Frustrating spins 1/2 on a polyhedron of 4 triangles, 4 quadrilaterals and 1 hexagon

All 10 sites have spin s = 1/2. H = Σ J Sᵢ·Sⱼ over 17 bonds:
J = 1 on 1–2, 1–7, 1–10, 2–6, 3–4, 3–6, 4–5, 4–9, 5–6, 5–8, 6–7, 7–8, 8–9, 8–10
J = x on 2–3, 6–8, 9–10
As x rises from 0, bound the first point x* at which the ground state's total spin changes.

Bounds are rounded outwards (lower ones down, upper ones up), and the intercepts and slopes of the states' lines are rounded up. Percentages come from the printed bounds.

Write H = A + xB. For x ≤ 0, Lieb–Mattis applies to the sublattices {1,4,6,8} and {2,3,5,7,9,10}, of spins 4×1/2 = 2 and 6×1/2 = 3, so S = 1. Let E be the lowest energy with S = 1, and F that of the other 5 sectors. Certified diagonalization (<0.1 s) gives, at x = 0:
S | multiplets | energy ≥ | slope ⟨B⟩ ≤
0 | 42 | −4.582 | −0.339
1 | 90 | −5.285 | 0.600
2 | 75 | −3.966 | 0.646
3 | 35 | −2.097 | 0.707
4 | 9 | 0.392 | 0.751
The one sector left out has energy ≥ 3.499.

Split B into solvable pieces:
  S₂·S₃ ≥ −(1/2)×(1/2 + 1) = −0.75; likewise S₉·S₁₀
  S₆·S₈ ≥ −(1/2)×(1/2 + 1) = −0.75
So B ≥ −2×0.75 − 0.75 = −2.25. By Weyl, F ≥ −4.582 − 2.25x while E's state at x = 0 gives E ≤ −5.284 + 0.6x, so x* ≥ 0.702/2.85 ≥ 0.246.

E and F are concave, so they lie above their chords and below their states' lines ⟨A⟩ + x⟨B⟩. The spin holds while one of E's lines is under F's chords, and has changed once one of F's lines is under E's chords. A coarse scan first finds the spin changed at x = 1, so start there.
x = 1: E ≥ −4.758 with line −5.17 + 0.413x, and F ≥ −5.016 (S = 0) with line −4.481 − 0.533x.
  −5.17 + 0.413x minus F's chord is −0.588 at 0 and 0.259 at 1, so x* ≥ 1×0.588/0.847 ≥ 0.694.
  −4.481 − 0.533x minus E's chord is 0.804 at 0 and −0.256 at 1, so x* ≤ 1×0.804/1.06 ≤ 0.759.
x = 0.73: E ≥ −4.881 with line −5.24 + 0.493x, and F ≥ −4.879 (S = 0) with line −4.53 − 0.477x.
  [0, 0.73] is safe: at worst, at 0.73, −4.880 < −4.879.
  −5.24 + 0.493x minus F's chord is −0.00111 at 0.73 and 0.269 at 1, so x* ≥ 0.73 + 0.27×0.00111/0.27011 ≥ 0.7311.
  −4.53 − 0.477x minus E's chord is 0.00279 at 0.73 and −0.249 at 1, so x* ≤ 0.73 + 0.27×0.00279/0.25179 ≤ 0.7330.

So 0.7311 ≤ x* ≤ 0.7330. The width is 0.26% of the lower end, and Weyl's bound reached 34% of that end. To first order in x, S = 0 would cross at (−4.582 + 5.285)/(0.6 + 0.339) ≈ 0.749. Classical spins start to cant near 0.625. Further diagonalization finds a ground state with S = 0 at x = 0.735, 1, 1.5, 2, 3, 5 and 10.